Bounds on the inversion barrier of SiH₂Cl

SiH₂Cl has the mirror plane yz, with z pointing from Si to Cl and the SiH₂ bisector tilted by ω from −z towards +y. The geometries, and the symmetries whose lowest states are wanted, are (each labelled in its own group):
ω | Si–H | Si–Cl | ∠HSiH | state | configuration
0° | 1.47 Å | 2.07 Å | 125° | ²B₂ in C₂v | 8a₁² 3b₁² 9a₁² 3b₂² 4b₁² 4b₂¹
20° | 1.48 Å | 2.07 Å | 120° | ²A′ in Cs | 10a′² 11a′² 3a″² 12a′² 4a″² 13a′¹
55° | 1.50 Å | 2.08 Å | 110° | ²A′ in Cs | 10a′² 11a′² 3a″² 12a′² 4a″² 13a′¹

At each geometry Ĥ is the Coulomb Hamiltonian of 11 electrons (22 more are frozen) in 9 orbitals: the highest occupied orbitals of restricted Hartree–Fock in cc-pVTZ, and the virtual combinations that complete the STO-3G space by largest overlap. Its rounded integrals define a finite-basis problem, not the continuum one. Bound the energy differences, in mEh, from k Lanczos steps on each Hartree–Fock (HF) determinant. Bounds are rounded outwards. Widths are taken from the printed bounds; other table entries, intermediate steps and diagnostics use unrounded values.

As exceptions, Ritz differences, bounds on differences and percentages based on them come from bounds that are already rounded. The percentage after “at least” is rounded down.

Count each spectrum from its own HF energy (−749.635 Eh at 55°), so that the first Lanczos element is a₁ = 0. Later diagonal elements are a_k, and off-diagonal ones b_k. β is the second level rounded down, proved by an untimed Cholesky factorization of the whole matrix with its lowest state lifted. Percentages are the largest uncertified weights of excitations.
ω | HF energy | states | second level | β | largest part of b₁² | b₁ | a₂ | b₂
0° | 27.57092 | 1496 | 90% 3b₂ → 4b₂ | 255 | 14% 8a₁ 3b₁ → 10a₁ 5b₁ | 221.98 | 1309.40 | 442.71
20° | 17.29079 | 3048 | 88% 13a′ → 14a′ | 195 | 12% 10a′ 3a″ → 14a′ 5a″ | 216.34 | 1336.45 | 422.36
55° | 0 | 3048 | 86% 12a′ → 13a′ | 240 | 7.3% 11a′² → 14a′² | 209.91 | 1351.82 | 400.70

The lowest Ritz value U is an upper bound, and Temple's U − σ²/(β − U) a lower one. Lehmann's, the best from the same moments, is the lowest level after adding the diagonal element that makes β an eigenvalue. Take k = 2. At 55°, U = 1351.82/2 − √(1351.82²/4 + 209.91²) ≈ −31.84, with the residual σ = 400.70×31.84/√(209.91² + 31.84²) = 60.09, so Temple gives −31.84 − 60.09²/271.84 ≈ −45.2. Lehmann's extra element is 240 + 400.70²/(1351.82 − 240 + 209.91²/240) = 363.9, which gives −44.0. At 0°, U = 1309.40/2 − √(1309.40²/4 + 221.98²) ≈ −36.61, with the residual σ = 442.71×36.61/√(221.98² + 36.61²) = 72.04, so Temple gives −36.61 − 72.04²/291.61 ≈ −54.5. Lehmann's extra element is 255 + 442.71²/(1309.40 − 255 + 221.98²/255) = 412.1, which gives −52.5.

To enclose the difference between 0° and 55° (uncertified, 21.13), start from that of the HF energies, add a bound on the first one's correlation energy, and subtract the opposite bound on the second's. The correlation energies shown use Lehmann's bound:
k | ms | correlation, 55° | correlation, 0° | Ritz difference (no bound) | Temple | Lehmann | width/difference
1 | 11 | [−183.6, 0] | [−193.3, 0] | 27.6 | [−165.8, 211.2] | [−165.8, 211.2] | 18
2 | 21 | [−44.0, −31.8] | [−52.5, −36.6] | 22.8 | [4.8, 36.2] | [6.8, 35.0] | 1.3
3 | 31 | [−35.7, −33.5] | [−42.9, −39.4] | 21.67 | [16.8, 24.4] | [18.1, 23.9] | 0.27
4 | 42 | [−34.56, −33.90] | [−41.4, −40.1] | 21.37 | [19.17, 22.42] | [20.07, 22.04] | 0.093
6 | 63 | [−34.16, −34.04] | [−40.66, −40.48] | 21.13 | [20.80, 21.38] | [20.95, 21.26] | 0.015
8 | 84 | [−34.104, −34.079] | [−40.550, −40.528] | 21.12 | [21.085, 21.181] | [21.099, 21.147] | 0.0023

Against the uncertified −34.093 and −40.54, the printed upper bounds at k = 4 are off by 0.193 and 0.44, which cancel to 0.247 in their difference. In the enclosure they add, along with Lehmann's 0.467 and 0.86, to 1.96 before its own rounding. The first row to prove that 0° lies above 55° is k = 2. Correlation within this space lowers the difference by at least 23%.

ω | largest weights (uncertified) | correlation, k = 8 | above 55° | kJ/mol | CCSD(T), kJ/mol
0° | 96% ROHF | [−40.550, −40.528] | [21.099, 21.147] | [55.39, 55.53] | 47.5
20° | 97% ROHF | [−37.097, −37.055] | [14.272, 14.340] | [37.47, 37.65] | 33.3
55° | 97% ROHF | [−34.104, −34.079] | 0 | 0 | 0

No other symmetry of the same spin in this space falls below these bounds. So in this model any path from 55° through the 0° geometry climbs at least 55.39 kJ/mol; other paths are not bounded. The last column, uncertified, correlates the valence electrons in all of cc-pVTZ. It puts 0° 14% below the middle of its interval, an effect of the small space that the bounds do not cover.